Anticommuting sets for eight Majorana fermions with seven couplings

The γᵢ are Hermitian, with γᵢγⱼ + γⱼγᵢ = 2δᵢⱼ, and act on 16 states, of both fermion parities. A string is a Hermitian product such as iγ₁γ₂, and squares to 1. Enclose the lowest eigenvalue E₀ of
  (a) H = 2iγ₂γ₃ + 2γ₁γ₂γ₃γ₅ + γ₁γ₃γ₇γ₈ + 2γ₁γ₅γ₆γ₈ + γ₂γ₄γ₅γ₈ − 2γ₂γ₄γ₆γ₇ − 2γ₂γ₅γ₆γ₇
  (b) H = 2iγ₂γ₃ + γ₁γ₂γ₃γ₅ − 2γ₁γ₃γ₇γ₈ + γ₁γ₅γ₆γ₈ − 2γ₂γ₄γ₅γ₈ + γ₂γ₄γ₆γ₇ + 2γ₂γ₅γ₆γ₇

Bounds are rounded outwards (lower ones down, upper ones up). Percentages come from the rounded numbers as printed.

(a) Giving each term its own lowest eigenvalue, E₀ ≥ −12. These terms anticommute:
  iγ₂γ₃ with γ₁γ₃γ₇γ₈, γ₂γ₄γ₅γ₈, γ₂γ₄γ₆γ₇, γ₂γ₅γ₆γ₇
  γ₁γ₂γ₃γ₅ with γ₂γ₄γ₆γ₇
  γ₁γ₃γ₇γ₈ with γ₂γ₄γ₅γ₈, γ₂γ₄γ₆γ₇, γ₂γ₅γ₆γ₇
  γ₁γ₅γ₆γ₈ with γ₂γ₄γ₆γ₇
  γ₂γ₄γ₆γ₇ with γ₂γ₅γ₆γ₇
A sum Σ aP of mutually anticommuting strings squares to Σ a², so it is at least −√(Σ a²). Splitting the terms into such groups,
  2iγ₂γ₃ − 2γ₂γ₄γ₆γ₇ − 2γ₂γ₅γ₆γ₇ + γ₁γ₃γ₇γ₈ ≥ −√(4 + 4 + 4 + 1) = −√13
  2γ₁γ₂γ₃γ₅ + γ₂γ₄γ₅γ₈ + 2γ₁γ₅γ₆γ₈ ≥ −5 (term by term)
and E₀ ≥ −5 − √13 ≥ −8.6056.

Putting a = ⟨P⟩ gives Σ⟨P⟩² ≤ 1 on any such set. These inequalities can be added with weights, even where the sets overlap. The weighted sets
  5 × {γ₁γ₂γ₃γ₅, γ₂γ₄γ₆γ₇}
  5 × {γ₁γ₅γ₆γ₈, γ₂γ₄γ₆γ₇}
  6 × {iγ₂γ₃, γ₁γ₃γ₇γ₈, γ₂γ₄γ₆γ₇, γ₂γ₅γ₆γ₇}
  3 × {iγ₂γ₃, γ₁γ₃γ₇γ₈, γ₂γ₄γ₅γ₈}
add up to 9⟨iγ₂γ₃⟩² + 5⟨γ₁γ₂γ₃γ₅⟩² + 9⟨γ₁γ₃γ₇γ₈⟩² + 5⟨γ₁γ₅γ₆γ₈⟩² + 3⟨γ₂γ₄γ₅γ₈⟩² + 16⟨γ₂γ₄γ₆γ₇⟩² + 6⟨γ₂γ₅γ₆γ₇⟩² ≤ 19. By Cauchy–Schwarz, with each squared coupling divided by its coefficient in that sum,
  ⟨H⟩² ≤ 19·(4/9 + 4/5 + 1/9 + 4/5 + 1/3 + 4/16 + 4/6) = 11647/180,
so E₀ ≥ −8.0440.

For an upper bound, start from the state with γ₁γ₂γ₃γ₅ = γ₂γ₄γ₅γ₈ = γ₁γ₅γ₆γ₈ = −1, γ₂γ₅γ₆γ₇ = 1. With c = cos θ and s = sin θ, U = exp(iθG/2) has U†PU = cP + i·sPG if P anticommutes with G. Apply U in turn for
  G = γ₃γ₄γ₅γ₈, c₁ = 4/5, s₁ = −3/5
  G = iγ₁γ₂γ₄γ₅γ₇γ₈, c₂ = 24/25, s₂ = −7/25
  G = iγ₁γ₂γ₃γ₅γ₆γ₈, c₃ = 24/25, s₃ = 7/25
Only products of the fixed strings have nonzero means in the starting state, so ⟨iγ₂γ₃⟩ = s₁c₂ = −72/125, ⟨γ₁γ₂γ₃γ₅⟩ = ⟨γ₁γ₅γ₆γ₈⟩ = −c₂ = −24/25, ⟨γ₁γ₃γ₇γ₈⟩ = −c₁c₂s₃ = −672/3125, ⟨γ₂γ₄γ₅γ₈⟩ = −c₁c₃ = −96/125, ⟨γ₂γ₄γ₆γ₇⟩ = −s₂ = 7/25, ⟨γ₂γ₅γ₆γ₇⟩ = c₁c₂c₃ = 2304/3125. This gives ⟨H⟩ = 2·(−72/125) + 2·(−24/25) − 672/3125 + 2·(−24/25) − 96/125 − 2·(7/25) − 2·(2304/3125) = −8.0096.

Hence −8.0440 ≤ E₀ ≤ −8.0096, a gap of 0.43% of the trial energy's depth below the spectrum's mean (at 0). Numerically (uncertified) E₀ ≈ −8.0271, so the upper bound has 51% of the slack. In the numerical ground state the sets have Σ⟨P⟩² ≈ 1.00, 1.00, 1.00, 0.98. Equality in the bound would need, among other things, ⟨γ₂γ₄γ₆γ₇⟩ ≈ 0.30 and ⟨γ₂γ₅γ₆γ₇⟩ ≈ 0.79, where that state has 0.28 and 0.77.

(b) Term by term, E₀ ≥ −11. Grouping the terms,
  2iγ₂γ₃ + γ₂γ₄γ₆γ₇ + 2γ₂γ₅γ₆γ₇ − 2γ₁γ₃γ₇γ₈ ≥ −√(4 + 1 + 4 + 4) = −√13
  γ₁γ₂γ₃γ₅ − 2γ₂γ₄γ₅γ₈ + γ₁γ₅γ₆γ₈ ≥ −4 (term by term)
and E₀ ≥ −4 − √13 ≥ −7.6056.

The weighted sets
  2 × {γ₁γ₂γ₃γ₅, γ₂γ₄γ₆γ₇}
  2 × {γ₁γ₅γ₆γ₈, γ₂γ₄γ₆γ₇}
  5 × {iγ₂γ₃, γ₁γ₃γ₇γ₈, γ₂γ₄γ₆γ₇, γ₂γ₅γ₆γ₇}
  5 × {iγ₂γ₃, γ₁γ₃γ₇γ₈, γ₂γ₄γ₅γ₈}
add up to 10⟨iγ₂γ₃⟩² + 2⟨γ₁γ₂γ₃γ₅⟩² + 10⟨γ₁γ₃γ₇γ₈⟩² + 2⟨γ₁γ₅γ₆γ₈⟩² + 5⟨γ₂γ₄γ₅γ₈⟩² + 9⟨γ₂γ₄γ₆γ₇⟩² + 5⟨γ₂γ₅γ₆γ₇⟩² ≤ 14. By Cauchy–Schwarz,
  ⟨H⟩² ≤ 14·(4/10 + 1/2 + 4/10 + 1/2 + 4/5 + 1/9 + 4/5) = 2212/45,
so E₀ ≥ −7.0112.

For an upper bound, start from the state with γ₁γ₂γ₃γ₅ = γ₂γ₅γ₆γ₇ = γ₁γ₅γ₆γ₈ = −1, γ₂γ₄γ₅γ₈ = 1. Apply U in turn for
  G = γ₃γ₄γ₅γ₈, c₁ = 15/17, s₁ = 8/17
  G = iγ₁γ₂γ₃γ₄γ₅γ₇, c₂ = 15/17, s₂ = 8/17
  G = iγ₁γ₂γ₄γ₅γ₇γ₈, c₃ = 40/41, s₃ = 9/41
Then ⟨iγ₂γ₃⟩ = −s₁c₃ = −320/697, ⟨γ₁γ₂γ₃γ₅⟩ = ⟨γ₁γ₅γ₆γ₈⟩ = −c₃ = −40/41, ⟨γ₁γ₃γ₇γ₈⟩ = c₁s₂c₃ = 4800/11849, ⟨γ₂γ₄γ₅γ₈⟩ = c₁c₂ = 225/289, ⟨γ₂γ₄γ₆γ₇⟩ = −s₃ = −9/41, ⟨γ₂γ₅γ₆γ₇⟩ = −c₁c₂c₃ = −9000/11849. This gives ⟨H⟩ = 2·(−320/697) − 40/41 − 2·(4800/11849) − 40/41 − 2·(225/289) − 9/41 + 2·(−9000/11849) ≤ −6.9753.

Hence −7.0112 ≤ E₀ ≤ −6.9753, a gap of 0.51% of the trial energy's depth below the spectrum's mean (at 0). Numerically E₀ ≈ −7.0000, so the upper bound has 69% of the slack. In the ground state the sets have Σ⟨P⟩² ≈ 1.00, 1.00, 1.00, 1.00. Equality in the bound would need, among other things, ⟨γ₂γ₄γ₆γ₇⟩ ≈ −0.22, ⟨γ₁γ₂γ₃γ₅⟩ ≈ −1.00 and ⟨γ₁γ₅γ₆γ₈⟩ ≈ −1.00, where that state has −0.20, −0.98 and −0.98.